Beyond T2 with three-electron density matrices: phosphaethene (H₂CPH), (8e, 7o)

The model geometry is planar Cs, with these bond lengths in Å: C–P 1.67; C–H1 1.09; C–H2 1.09; P–H3 1.43. Angles: H1–C–P 119°, H2–C–P 125°, H3–P–C 97°. Dihedral: H1–C–P–H3 180°. H is the Coulomb Hamiltonian of 8 electrons in the 7 natural orbitals of a ¹A′ CASSCF/cc-pVDZ solution, with 8 inner orbitals (7 a′, 1 a″) kept full. This finite model is defined by its integrals in double precision, and its lower bounds say nothing about the continuum.

Orbitals (Cs labels; main atomic weights):
1 (a′): on P; P 3s 73%, P 3p 16%
2 (a′): σ(C–H1); H1 1s 39%, C 2p 31%
3 (a′): σ(C–P); C 2p 45%, P 3p 40%
4 (a″): π(C–P); P 3p 50%, C 2p 49%
5 (a″): π*(C–P); C 2p 50%, P 3p 49%
6 (a′): σ*(C–P); P 3p 44%, C 2p 21%, C 2s 20%
7 (a′): σ*(C–H1); H1 1s 53%, C 2p 29%

The determinant Φ with occupations |2222000⟩ lies at −380.3080 hartree. E is H's lowest singlet eigenvalue, in millihartree (mEh) from there, and −E will be called the correlation energy. How much of the gap that the two-electron conditions leave do the four three-electron conditions close, and which of them matter?

Energy bounds are rounded outwards (lower ones down, upper ones up). The gaps and percentages that follow come from the printed numbers, except the last sentence's shares, which are rounded to add up to 100%.

⟨H⟩ is linear in the one- and two-electron density matrices (the moments), so its minimum under conditions that every state obeys is a lower bound, here certified in interval arithmetic. The minimizing moments are called the optimum. With annihilators a, occupations n = a†a and their total N, ⟨B†B⟩ ≥ 0 for any linear combination B of monomials aa (D), a†a† (Q) or a†a (G). For aaa (T1) or a†aa (T2), the three-electron terms cancel in ⟨B†B + BB†⟩ ≥ 0. The moments are spin-invariant, and obey the sum rules ⟨X(N − 8)⟩ = ⟨XS_z⟩ = 0 for X = 1 or a†a.

Full CI (260 ¹A′ functions) gives a state Ψ with the leading weights |2222000⟩ 0.932, |2220200⟩ 0.036, |2211110⟩ 0.011, |2022002⟩ 0.0052, |2202020⟩ 0.0035, |2121101⟩ 0.0021. Ψ proves E ≤ −79.2846 and is numerically exact, so a lower bound's gap to that is its own slack. With two-electron moments alone:
conditions | E ≥ | gap | gap over −E | seconds
DQG | −85.84 | 6.5554 | 8.3% | 0.2
DQG+T1 | −81.34 | 2.0554 | 2.6% | 0.3
DQG+T1+T2 | −79.518 | 0.2334 | 0.29% | 2.0

T1 and T2 each ask only that a sum of two squares be positive. With three-electron moments as further unknowns, each square can be held positive alone: ⟨B†B⟩ ≥ 0 for B of type aaa (D3) and a†a†a† (Q3), which add up to T1, and a†aa (E3) and a†a†a (F3), which add up to T2. The sum rules, now also with X = a†a†aa, tie the 56 electron triples to the 28 pairs. The unknowns grow from 365 to 3,903, and the new conditions are matrices of these sizes, by spatial symmetry.
operators | a′ | a″
D3, Q3, spin 1/2 | 60 | 52
D3, Q3, spin 3/2 | 15 | 20
E3, F3, spin 1/2 | 185 | 158
E3, F3, spin 3/2 | 75 | 72

Each line below adds some of them to DQG+T1+T2. An eigenvalue is the least value of a condition's mean square over B with coefficients of norm 1, and the last column has those below −10⁻⁵ of the conditions left out, at the optimum found. That optimum is uncertified. Its three-electron moments do not enter ⟨H⟩ and need not be unique, so one violated inequality can sometimes be mended at no cost, even where the whole condition cannot.
added | E ≥ | gap over −E | share of the DQG+T1+T2 gap closed | seconds | eigenvalues
D3 and Q3 | −79.518 | 0.29% | 0% | 43 | E3 −0.0024, F3 −0.0025
E3 | −79.3462 | 0.078% | 74% | 44 | Q3 −0.00026, F3 −0.00041
F3 | −79.3074 | 0.029% | 90% | 47 | D3 −0.00012, E3 −0.00021
E3 and F3 | −79.2909 | 0.0079% | 97% | 56 | –
all four | −79.2906 | 0.0076% | 97% | 58 | –

With D3 and Q3, the optimum violates F3, for example on orbitals 1 [on P], 5 [π*(C–P)] and 6 [σ*(C–P)]. Take B₁ = a†₅↑a†₆↑a₁↓, B₂ = a†₁↑a†₆↑a₅↓ and B₃ = a†₁↑a†₅↑a₆↓.
rounded mean of | Ψ | optimum
B₁†B₁ = n₁↓(1−n₅↑)(1−n₆↑) = n₁↓ − n₁↓n₅↑ − n₁↓n₆↑ + n₁↓n₅↑n₆↑ | 0.94303 | 0.94270
B₂†B₂ = (1−n₁↑)n₅↓(1−n₆↑) | 0.00105 | 0.00097
B₃†B₃ = (1−n₁↑)(1−n₅↑)n₆↓ | 0.00041 | 0.00032
B₁†B₂ = −(1−n₆↑)a†₁↑a†₁↓a₅↓a₅↑ | 0.02793 | 0.02804
B₁†B₃ = (1−n₅↑)a†₁↑a†₁↓a₆↓a₆↑ | −0.01894 | −0.01905
B₂†B₃ = −(1−n₁↑)a†₅↑a†₅↓a₆↓a₆↑ | −0.00054 | −0.00016
For B = B₁ − 13B₂ + 17B₃, the last column gives ⟨B†B⟩ = 0.94270 + 169×0.00097 + 289×0.00032 − 26×0.02804 − 34×0.01905 + 442×0.00016 = −0.10691, against 0.10751 in Ψ. T2 lets this pass, because the optimum's ⟨BB†⟩ is about 15, which makes up for it. Imposing this 3×3 block alone gains next to nothing.

With E3, the optimum violates F3, for example on orbitals 1 [on P], 2 [σ(C–H1)] and 4 [π(C–P)]. Take B₁ = a†₁↑a†₄↑a₂↓ and B₂ = a†₁↑a†₂↑a₄↓.
rounded mean of | Ψ | optimum
B₁†B₁ = (1−n₁↑)n₂↓(1−n₄↑) = n₂↓ − n₁↑n₂↓ − n₂↓n₄↑ + n₁↑n₂↓n₄↑ | 0.00015 | 0.00016
B₂†B₂ = (1−n₁↑)(1−n₂↑)n₄↓ | 0.00002 | −0.00001
B₁†B₂ = −(1−n₁↑)a†₂↑a†₂↓a₄↓a₄↑ | 0.00000 | −0.00009
The last column's −0.00001 for B₂ is already impossible, and the cross term makes it worse. For B = B₁ + 2B₂, ⟨B†B⟩ = 0.00016 − 4×0.00001 − 4×0.00009 = −0.00024, against 0.00023 in Ψ. T2 lets this pass, because the optimum's ⟨BB†⟩ is about 0.16, which makes up for it. Imposing this 2×2 block alone gains next to nothing.

The optima can be compared with Ψ. In this selection, n with no arrow counts both spins, and S is an orbital's spin.
rounded mean of | Ψ | all four | DQG+T1+T2 | DQG
n₁ | 1.996 | 1.996 | 1.996 | 1.994
n₂ | 1.980 | 1.980 | 1.980 | 1.976
n₃ | 1.975 | 1.975 | 1.975 | 1.973
n₄ | 1.910 | 1.910 | 1.910 | 1.901
n₅ | 0.093 | 0.093 | 0.093 | 0.105
n₆ | 0.026 | 0.026 | 0.026 | 0.028
n₇ | 0.020 | 0.020 | 0.020 | 0.023
a†₅↑a†₅↓a₄↓a₄↑ | −0.186 | −0.186 | −0.186 | −0.196
a†₇↑a†₇↓a₂↓a₂↑ | −0.074 | −0.074 | −0.075 | −0.082
a†₆↑a†₆↓a₃↓a₃↑ | −0.062 | −0.062 | −0.063 | −0.068
S₄·S₅ | −0.008 | −0.008 | −0.008 | −0.006
S₃·S₆ | −0.008 | −0.008 | −0.008 | −0.009

So −79.2906 ≤ E ≤ −79.2846. The three-electron conditions divide the gap by about 0.2334/0.0060 = 39, for 29 times the run time. What is left is the sum of the certificate's squares in Ψ. In the one found, before rounding, F3 holds 55%, E3 holds 41%, Q3 holds 3% and the others 1%.